Ground-state phase diagram of the Ising model on the rectangular lattice

The infinite rectangular lattice consists of the integer points (x, y), with metric R² = x² + 2y². Each site has a spin σ = ±1, and H = Σ J σᵢσⱼ + Σ Y σᵢσⱼσₖσₗ, counting each pair once, with couplings labelled by symmetry class. Y acts on every image of the rectangle (0,0), (1,0), (0,1), (1,1) (1 per site).

class | R² | example | pairs per site
1 | 1 | (0,0) to (1,0) | 1
2 | 2 | (0,0) to (0,1) | 1
5 | 6 | (0,0) to (2,1) | 2

Bound the ground-state energy per site, E₀, for all real J₁, J₂, J₅ and Y.

With spatial averages C = ⟨σᵢσⱼ⟩ and U = ⟨σᵢσⱼσₖσₗ⟩, the energy per site is E = J₁C₁ + J₂C₂ + 2J₅C₅ + YU. An inequality that holds in every state of a small cluster can be averaged over all the cluster's symmetry images. That makes it a linear constraint on these moments in any configuration, periodic or not. Below, a, b, c, … are the values on a cluster's sites, in order, and brackets give the classes of their pairs.

On the rectangle a (0,0), b (1,0), c (0,1), d (1,1), add these lines, whose means follow the arrows:
  −(ab + cd) → −2C₁
  abcd → U
Over 2⁴ states the least sum is −1, so L₁ = 1 − 2C₁ + U ≥ 0.
On the sites of L₁, add:
  −(ac + bd) → −2C₂
  abcd → U
Over 2⁴ states the least sum is −1, so L₂ = 1 − 2C₂ + U ≥ 0.
On the sites of L₁, add:
  ac + bd → 2C₂
  abcd → U
Over 2⁴ states the least sum is −1, so L₃ = 1 + 2C₂ + U ≥ 0.
On the sites of L₁, add:
  ab + cd → 2C₁
  abcd → U
Over 2⁴ states the least sum is −1, so L₄ = 1 + 2C₁ + U ≥ 0.
On the 5-site cluster a (0,0), b (1,0), c (2,0), d (0,1), e (1,1), add:
  −(ab + bc) − 2de → −4C₁
  −(ad + be) → −2C₂
  2cd → 2C₅
  ae − ce → 0, in a further class 3, with R² = 3
  abde → U
Over 2⁵ states the least sum is −3, so L₅ = 3 − 4C₁ − 2C₂ + 2C₅ + U ≥ 0.
On the sites of L₅, add:
  −(ab + bc) − 2de → −4C₁
  ad + be → 2C₂
  −2cd → −2C₅
  ce − ae → 0, in class 3
  abde → U
Over 2⁵ states the least sum is −3, so L₆ = 3 − 4C₁ + 2C₂ − 2C₅ + U ≥ 0.
On the sites of L₅, add:
  2de + ab + bc → 4C₁
  −(ad + be) → −2C₂
  2cd → 2C₅
  ce − ae → 0, in class 3
  abde → U
Over 2⁵ states the least sum is −3, so L₇ = 3 + 4C₁ − 2C₂ + 2C₅ + U ≥ 0.
On the sites of L₅, add:
  2de + ab + bc → 4C₁
  ad + be → 2C₂
  −2cd → −2C₅
  ae − ce → 0, in class 3
  abde → U
Over 2⁵ states the least sum is −3, so L₈ = 3 + 4C₁ + 2C₂ − 2C₅ + U ≥ 0.

These, with the obvious 1 + C₅ ≥ 0, 1 − C₅ ≥ 0 and 1 − U ≥ 0, enclose a polytope with 8 vertices. As E is linear, its least value at a vertex bounds E₀ from below.

vertex | k with Lₖ = 0 | C₁ | C₂ | C₅ | U | E
I | 1, 2, 5, 6 | 1 | 1 | 1 | 1 | J₁ + J₂ + 2J₅ + Y
II | 1, 3, 5, 6 | 1 | −1 | −1 | 1 | J₁ − J₂ − 2J₅ + Y
III | 2, 4, 7, 8 | −1 | 1 | 1 | 1 | J₂ + 2J₅ + Y − J₁
IV | 3, 4, 7, 8 | −1 | −1 | −1 | 1 | Y − J₁ − J₂ − 2J₅
V | 2, 5, 7 | 0 | 1 | −1 | 1 | J₂ − 2J₅ + Y
VI | 1, 2, 3, 4, 6, 8 | 0 | 0 | 1 | −1 | 2J₅ − Y
VII | 3, 6, 8 | 0 | −1 | 1 | 1 | 2J₅ + Y − J₂
VIII | 1, 2, 3, 4, 5, 7 | 0 | 0 | −1 | −1 | −2J₅ − Y

Periodic structures realize these:
I: σ = +1 everywhere.
II: σ = −1 only where y ≡ 0 mod 2 (2-site cell).
III: σ = −1 only where x ≡ 0 mod 2 (2-site cell).
IV: σ = −1 only where x + y ≡ 0 mod 2 (2-site cell).
V: σ = −1 only where x ≡ 0, 1 mod 4 (4-site cell).
VI: σ = +1 only where x + 2y ≡ 0 mod 4 (4-site cell).
VII: σ = −1 only where x + 2y ≡ 0, 1 mod 4 (4-site cell).
VIII: σ = −1 only at (0,0), (1,0), (3,0), (0,1), with periods (0,2), (4,0) (8-site cell).

As all 8 are realized, the bound is always exact. A realized vertex is a ground state wherever no adjacent vertex (in brackets) is lower, for example:
VI: J₁ + J₂ + 2Y ≥ 0 (I), J₁ + 2Y ≥ J₂ + 4J₅ (II), J₂ + 2Y ≥ J₁ (III), 2Y ≥ J₁ + J₂ + 4J₅ (IV), 2Y ≥ J₂ (VII), J₅ ≤ 0 (VIII).
VII: J₁ + 2J₂ ≥ 0 (I), J₁ ≥ 4J₅ (II), 2J₂ ≥ J₁ (III), J₁ + 4J₅ ≤ 0 (IV), J₂ ≥ 2Y (VI).
VIII: J₁ + J₂ + 4J₅ + 2Y ≥ 0 (I), J₁ + 2Y ≥ J₂ (II), J₂ + 4J₅ + 2Y ≥ J₁ (III), 2Y ≥ J₁ + J₂ (IV), J₂ + 2Y ≥ 0 (V), J₅ ≥ 0 (VI).

The last table starts from the box in which each moment has its own range, and admits the Lₖ by cluster size. It counts the region's vertices and those that a structure realizes. The searches whose results were kept took 0.6 s.

inequalities | vertices | realized | relative volume
none | 16 | 4 | 4.00
up to 4 sites | 10 | 6 | 1.33
up to 5 sites | 8 | 8 | 1.00